Testing a local energy checked on a grid for a linear-plus-quadratic potential in five dimensions

(a) A particle in five dimensions has H = −∇² + V with V = r²/4 − r/2 (ħ²/2m = 1). E₀ is its lowest energy with angular momentum ℓ = 3. Writing ψ = r³Yf(r), with Y a spherical harmonic, makes f a radial function in 11 dimensions, with ∇²f = f″ + 10f′/r and weight r¹⁰. Let C be the least value of Hξ/ξ at r = 1/2, 1 and 2, where ξ > 0 stands for f and has −ξ′/ξ = r. Prove or refute the claim E₀ ≥ C.
(b) As in (a), with V = r²/2 − r/2.
(c) As in (a), with V = r² − r/2.

Bounds are rounded outwards (lower ones down, upper ones up). Gaps and percentages come from the rounded numbers as printed.

(a) The local energy is r²/4 − r/2 + 11 − r² = −3r²/4 − r/2 + 11, with the values
  r = 1/2: −3/16 − 1/4 + 11 = 169/16
  r = 1: −3/4 − 1/2 + 11 = 39/4
  r = 2: −3 − 1 + 11 = 7
so C = 7. But at r = 4 it is −12 − 2 + 11 = −3, which is lower, so Barta's inequality with ξ does not give C.

The state f = e^(−a²r²/2) has ⟨rⁿ⁺²⟩/⟨rⁿ⟩ = (n + 11)/(2a²) and ⟨r⟩ = 256/(63√π·a), and kinetic energy 11a²/2. So ⟨H⟩ = 11a²/2 + 11/(8a²) − 128/(63√π·a), which has a minimum near a = 0.653, and a = 2/3 gives E₀ ≤ 22/9 + 99/32 − 64/(21√π) < 3.8188. That is less than C, so the claim is false.

A valid lower bound. For real W(r), integrating ‖f′ + Wf‖² by parts gives H = A†A + U, with A = d/dr + W and U = V + div W − W², where div W = W′ + 10W/r (it is enough to treat f that vanish near r = 0). As A†A ≥ 0, E₀ ≥ inf U, and a number lies under U if the difference can be written with no negative term. With W = kr + b + a/r, U = (1/4 − k²)r² − (2bk + 1/2)r − 2ak − b² + 11k + (10b − 2ab)/r + (9a − a²)/r², and inf U is largest near a = 0.232, b = −0.269 and k = 0.482. For W = 12r/25 − 13/50 + 11/(50r),
  div W = 132/25 − 13/(5r) + 99/(50r²) and W² = 144r²/625 − 156r/625 + 697/2500 − 143/(1250r) + 121/(2500r²)
  U = 49r²/2500 − 313r/1250 + 12503/2500 − 3107/(1250r) + 4829/(2500r²)
  r²(U − 9529/2500) = 49r⁴/2500 − 313r³/1250 + 1487r²/1250 − 3107r/1250 + 4829/2500 = (r − 4)²[(49/2500)(r − 117/49)² + 4/6125] + (37/2500)(r − 3)² ≥ 0
so E₀ ≥ 9529/2500 = 3.8116.

So 3.8116 ≤ E₀ ≤ 3.8188, a gap of 0.18% of the height above the bottom of the well (4.06). Numerically (uncertified) E₀ ≈ 3.81361. On the same scale the lower bound misses it by 0.050%, and the upper by 0.13%. C = 7 lies above the numerical E₀ by 78% of that scale.

(b) The local energy is r²/2 − r/2 + 11 − r² = −r²/2 − r/2 + 11, with the values
  r = 1/2: −1/8 − 1/4 + 11 = 85/8
  r = 1: −1/2 − 1/2 + 11 = 10
  r = 2: −2 − 1 + 11 = 8
so C = 8. But at r = 5 it is −25/2 − 5/2 + 11 = −4, which is lower, so Barta's inequality with ξ does not give C.

The state f = e^(−a²r²/2) has ⟨rⁿ⁺²⟩/⟨rⁿ⟩ = (n + 11)/(2a²) and ⟨r⟩ = 256/(63√π·a), and kinetic energy 11a²/2. So ⟨H⟩ = 11a²/2 + 11/(4a²) − 128/(63√π·a), which has a minimum near a = 0.803, and a = 4/5 gives E₀ ≤ 88/25 + 275/64 − 160/(63√π) < 6.38402. That is less than C, so the claim is false.

A valid lower bound. With W = ar, U = (1/2 − a²)r² − r/2 + 11a, and inf U is largest near a = 0.644. For W = 16r/25,
  div W = 176/25 and W² = 256r²/625
  U = 113r²/1250 − r/2 + 176/25
  U − 1269/200 = 113r²/1250 − r/2 + 139/200 = (25/278)(r − 139/50)² + 41r²/86875 ≥ 0
so E₀ ≥ 1269/200 = 6.345.

So 6.34500 ≤ E₀ ≤ 6.38402, a gap of 0.60% of the height above the bottom of the well (6.51). Numerically (uncertified) E₀ ≈ 6.383404. On the same scale the lower bound misses it by 0.59%, and the upper by 0.0095%. C = 8 lies above the numerical E₀ by 25% of that scale.

(c) The local energy is r² − r/2 + 11 − r² = 11 − r/2, with the values
  r = 1/2: −1/4 + 11 = 43/4
  r = 1: −1/2 + 11 = 21/2
  r = 2: −1 + 11 = 10
so C = 10. But at r = 23 it is −23/2 + 11 = −1/2, which is lower, so Barta's inequality with ξ does not give C.

The state f = e^(−a²r²/2) has ⟨rⁿ⁺²⟩/⟨rⁿ⟩ = (n + 11)/(2a²) and ⟨r⟩ = 256/(63√π·a), and kinetic energy 11a²/2. So ⟨H⟩ = 11a²/2 + 11/(2a²) − 128/(63√π·a), which has a minimum near a = 0.974, and a = 1 gives E₀ ≤ 11/2 + 11/2 − 128/(63√π) = 11 − 128/(63√π) < 9.854. That is less than C, so the claim is false.

A valid lower bound. With W = ar, U = (1 − a²)r² − r/2 + 11a, and inf U is largest near a = 0.947. For W = 19r/20,
  div W = 209/20 and W² = 361r²/400
  U = 39r²/400 − r/2 + 209/20
  U − 7651/780 = 39r²/400 − r/2 + 25/39 = (39/400)(r − 100/39)² ≥ 0
so E₀ ≥ 7651/780 > 9.808.

So 9.808 ≤ E₀ ≤ 9.854, a gap of 0.46% of the height above the bottom of the well (9.90). Numerically (uncertified) E₀ ≈ 9.8382. On the same scale the lower bound misses it by 0.31%, and the upper by 0.16%. C = 10 lies above the numerical E₀ by 1.6% of that scale.